Lowest level of an octomino with repulsive, free and hard walls

· A B ·
C D E F
G H · ·

In the union of these 8 unit squares, a particle has the energy ∫|∇ψ|² + ∮αψ², so that ∂ψ/∂n + αψ = 0 on the boundary. Here α = ∞ (hard, ψ = 0) along the left of CG; α = 0 (free, or Neumann) along the bottom of GH, the left of A and the top of AB; and α = 3 on every other wall. Bound the lowest eigenvalue λ, in the continuum. Also bound s = ∫ψ² over the walls with α = 3, for the normalized ground state.

Bounds are rounded outwards (lower ones down, upper ones up). Gaps and the bounds on s come from the printed numbers.

Along a straight run of squares, the energy per unit probability is at least the lowest level of an interval with the same length and end coefficients.

direction | runs | length | α at the ends | level ≥
along x | AB | 2 | 0, 3 | 0.455
along x | CDEF | 4 | 3, ∞ | 0.527
along x | GH | 2 | 3, ∞ | 1.844
along y | ADH | 3 | 0, 0 | 0
along y | BE, CG | 2 | 0, 3 | 0.455
along y | F | 1 | 3, 3 | 3.906

No square's two runs are cheaper than A's, so slicing gives λ ≥ 0.455.

From above, try a piecewise bilinear ψ with these corner values:

 · 20 16  5  ·
 0  8 13  4  0
 0  6  4  2  0
 0  5  2  ·  ·

Summed over A to H, ∫|∇ψ|² = (420 + 628 + 304 + 244 + 412 + 64 + 184 + 52)/6 = 1154/3 and ∫ψ² = (7500 + 3562 + 592 + 2272 + 1384 + 112 + 364 + 676)/36 = 8231/18. The integral of ψ² is 67 where α = 3. So λ ≤ 10542/8231 ≤ 1.281.

Hersch's method gives each shared edge its own number p, and adds p∫ψ² over that edge to the energy on one side and −p∫ψ² on the other, which changes nothing in total. Each square then separates into intervals with these Robin coefficients at their ends (α at walls), and λ is at least the lowest square's level. The table gives each interval's two coefficients and its ground state, with rounded constants and coordinates measured within the square, and adds up the exact levels, each rounded down.

square | x ends: ground state | y ends: ground state | level ≥
A | (0, 0.44): cos(0.618x) | (0.75, 0): cos(0.771(1−y)) | 0.382 + 0.594 = 0.976
B | (−0.44, 3): sin(0.809(1−x) + 0.26) | (0.36, 0): cos(0.566(1−y)) | 0.655 + 0.320 = 0.975
C | (∞, −1.35): sinh(1.06x) | (0.5, 3): sin(1.45(1−y) + 0.45) | −1.127 + 2.107 = 0.980
D | (1.35, 0.55): cos(1.24x − 0.83) | (0.77, −0.75): sinh(0.744y + 2.0) | 1.545 − 0.554 = 0.991
E | (−0.55, 1.74): sin(0.408(1−x) + 0.23) | (3, −0.36): sin(0.899y + 0.29) | 0.166 + 0.807 = 0.973
F | (−1.74, 3): sinh(1.71(1−x) + 0.65) | (3, 3): sin(1.98y + 0.58) | −2.921 + 3.906 = 0.985
G | (∞, −0.41): sin(1.26x) | (0, −0.5): cosh(0.772y) | 1.575 − 0.596 = 0.979
H | (0.41, 3): sin(1.41(1−x) + 0.44) | (0, −0.77): cosh(1.01y) | 1.996 − 1.015 = 0.981

Hence λ ≥ 0.973, set by E. Subdividing tightens this. Each row below uses the optimal p on its grid for the lower bound, and Rayleigh–Ritz with piecewise biquadratic functions for the upper one. Graded parts grow as 1:3:5:… from both ends.

parts per side | numbers p | functions | lower | upper | gap/upper | time
1 | 9 | 42 | 0.979 | 1.079 | 9.3% | 5 ms
2 equal | 50 | 148 | 1.013 | 1.061 | 4.5% | 10 ms
4 graded | 228 | 552 | 1.038 | 1.052 | 1.3% | 20 ms
8 graded | 968 | 2128 | 1.0464 | 1.0500 | 0.34% | 70 ms
16 graded | 3984 | 8352 | 1.04877 | 1.04968 | 0.087% | 0.4 s

If α = 3 is changed to β, the old ground state shows that the new level is at most 1.04968 + (β − 3)s.

β | lower | upper | hence
1.5 | 0.85775 | 0.85860 | s ≤ 0.128
2.7 | 1.0209 | 1.0224 | s ≤ 0.0960
3.3 | 1.0719 | 1.0738 | s ≥ 0.0740
4.5 | 1.1441 | 1.1465 | s ≥ 0.0629

The best biquadratic trial state has s = 0.0852, with 40.2% along the right of B, 20.1% along the top of C, 20.1% along the bottom of EF, 14.7% along the right of H and 4.9% along the other two.